Weighted Anderson clusters for the spin-½ Heisenberg chain of bow ties

Each cell n ∈ ℤ has spins aₙ, bₙ, cₙ, dₙ and fₙ of length ½ (ħ = 1), and

H = Σₙ [aₙ·cₙ + bₙ·cₙ + cₙ·dₙ + cₙ·fₙ + 1.5 (aₙ·bₙ + dₙ·fₙ) + 0.5 (dₙ·aₙ₊₁ + fₙ·bₙ₊₁)].

Bound the ground-state energy per cell, e, by sharing each coupling among its copies in a finite cluster, equally and then optimally.

Gaps come from the printed, rounded bounds.

If the translates of K add up to H, then e is at least K's lowest level. All bounds are verified and rounded outwards. On the consecutive sites c₁, d₁, f₁, a₂, b₂, c₂ (written c₁…c₂), equal shares give

K = a₂·c₂ + b₂·c₂ + c₁·d₁ + c₁·f₁ + (3/2) (a₂·b₂ + d₁·f₁) + (1/2) (d₁·a₂ + f₁·b₂).

The sectors of K begin at −(1 + √14)/2 ≈ −2.371 for total spin 0 (5 multiplets), −2.331 for 1 (9), −0.5 for 2 (5) and 2 for 3 (1). So e ≥ −2.371.

On a₁…c₂, equal shares give

K = (1/2) (a₁·c₁ + a₂·c₂ + b₁·c₁ + b₂·c₂ + d₁·a₂ + f₁·b₂) + c₁·d₁ + c₁·f₁ + (3/4) (a₁·b₁ + a₂·b₂) + (3/2) d₁·f₁.

The sectors of K begin at −2.417 for total spin 0 (14 multiplets), −2.367 for 1 (28), −1.376 for 2 (20), −0.309 for 3 (7) and 2 for 4 (1). The lowest is a root of 32λ³ + 120λ² + 82λ − 51. So e ≥ −2.417.

The lowest multiplet has ⟨a₁·c₁⟩ = 0.00 and ⟨a₂·c₂⟩ = −0.08; ⟨b₁·c₁⟩ = 0.00 and ⟨b₂·c₂⟩ = −0.08; ⟨a₁·b₁⟩ = −0.75 and ⟨a₂·b₂⟩ = −0.56. To first order, moving part of a positive coupling to a copy with a higher mean raises the level, though the joint optimum need not follow this for every copy. Optimizing and rounding gives

K = 0.041 a₁·c₁ + 0.959 a₂·c₂ + 0.041 b₁·c₁ + 0.959 b₂·c₂ + c₁·d₁ + c₁·f₁ + 0.022 a₁·b₁ + 1.478 a₂·b₂ + 1.5 d₁·f₁ + 0.5 d₁·a₂ + 0.5 f₁·b₂.

The sectors of K begin at −2.3694 for total spin 0, −2.3686 for 1, −2.289 for 2, −0.480 for 3 and 2 for 4. So e ≥ −2.370.

Matrix-product states of bond dimension χ give e ≤ −2.285 (χ = 2), −2.350 (χ = 4), −2.3572 (χ = 8), −2.3578 (χ = 16) and −2.3579 (χ = 32 to 48). For 13 of the 35 clusters tried, picked by their results, the table has the lower bound with equal shares, that level's total spin, and the bound with optimized shares. A gap is the distance to −2.3579 as a fraction of |e| ≈ 2.3579.

cluster | spins | states | equal shares | total spin | gap | optimized | gap | time
c₁…c₂ | 6 | 64 | −2.371 | 0 | 0.56% | −2.371 | 0.56% | 0.02 s
b₁…c₂ | 7 | 128 | −2.767 | ½ | 17% | −2.371 | 0.56% | 0.04 s
a₁…c₂ | 8 | 256 | −2.417 | 0 | 2.5% | −2.370 | 0.51% | 0.05 s
d₁…b₃ | 9 | 512 | −2.560 | degenerate | 8.6% | −2.370 | 0.51% | 0.02 s
c₁…b₃ | 10 | 1024 | −2.568 | 0 | 8.9% | −2.370 | 0.51% | 0.1 s
a₁…a₃ | 11 | 2048 | −2.434 | ½ | 3.2% | −2.369 | 0.47% | 0.3 s
b₁…b₃ | 11 | 2048 | −2.918 | ½ | 24% | −2.370 | 0.51% | 0.4 s
c₁…c₃ | 11 | 2048 | −2.3606 | ½ | 0.11% | −2.3606 | 0.11% | 0.2 s
d₁…d₃ | 11 | 2048 | −2.918 | ½ | 24% | −2.370 | 0.51% | 0.3 s
f₁…f₃ | 11 | 2048 | −2.434 | ½ | 3.2% | −2.369 | 0.47% | 0.2 s
b₁…c₃ | 12 | 4096 | −2.628 | 0 | 11% | −2.3606 | 0.11% | 0.5 s
a₁…c₃ | 13 | 8192 | −2.387 | ½ | 1.2% | −2.3605 | 0.11% | 0.5 s
c₁…a₄ | 14 | 16384 | −2.382 | 0 | 1.0% | −2.3605 | 0.11% | 3 s

So −2.3605 ≤ e ≤ −2.3579. The lower bound comes from the row a₁…c₃, by a separate certificate that is not printed. The cluster b₁…b₃, which cuts a₁·c₁, a₁·b₁, f₀·b₁ on the left and a₃·c₃, b₃·c₃ on the right, leaves an optimized gap of 0.0121, which is 4.5 times the 0.0027 of c₁…c₃, which cuts a₁·c₁, b₁·c₁ on the left and c₃·d₃, c₃·f₃ on the right. On a₁…a₃ optimizing gains 0.065. With the rest kept equal, reweighting aₙ·cₙ, bₙ·cₙ, cₙ·dₙ and cₙ·fₙ alone recovers 68% of the unrounded gain; aₙ·bₙ and dₙ·fₙ alone, 62%; dₙ·aₙ₊₁ alone, 0.5% (separate gains need not add up).

On c₁…a₄, the rounded shares below, listed from left to right, prove e ≥ −2.3627. This cluster's −2.3605 in the table above uses the shares before rounding. At the optimum, some state of the lowest level gives all copies of a term one mean. The means are uncertified.

term | copies' means at equal shares | new shares | common mean at the optimum | trial state
aₙ·cₙ | −0.09, −0.04 | 0.51, 0.49 | −0.035 | −0.032
bₙ·cₙ | −0.01, −0.01 | 0.51, 0.49 | −0.035 | −0.032
cₙ·dₙ | −0.09, −0.03, 0.24 | 0.46, 0.52, 0.02 | −0.034 | −0.032
cₙ·fₙ | −0.003, −0.003, −0.47 | 0.46, 0.53, 0.01 | −0.036 | −0.032
aₙ·bₙ | −0.64, −0.69 | 0.83, 0.67 | −0.661 | −0.666
dₙ·fₙ | −0.64, −0.69, −0.51 | 0.63, 0.85, 0.02 | −0.661 | −0.666
dₙ·aₙ₊₁ | −0.25, −0.20, −0.48 | 0.24, 0.26, 0 | −0.236 | −0.230
fₙ·bₙ₊₁ | −0.27, −0.21 | 0.24, 0.26 | −0.236 | −0.230

Periodic rings have the uncertified energies per cell −2.3691 for 2 cells (below [−2.3605, −2.3579]) and −2.3508 for 3 (above).

With coupling J on dₙ·aₙ₊₁ and fₙ·bₙ₊₁, the cluster a₁…c₂ has these rounded best shares. The upper bounds use χ ≤ 16.

J | equal-share bound | shares of aₙ·cₙ | bₙ·cₙ | aₙ·bₙ | e ≥ | e ≤
0.25 | −2.288 | 0, 1 | 0, 1 | 0, 1.5 | −2.2772 | −2.2745
0.75 | −2.625 | 0, 1 | 0, 1 | 0, 1.5 | −2.534 | −2.502
1 | −2.881 | 0, 1 | 0, 1 | 0, 1.5 | −2.75 | −2.699
1.5 | −3.464 | 0.15, 0.85 | 0.15, 0.85 | 0.05, 1.45 | −3.259 | −3.199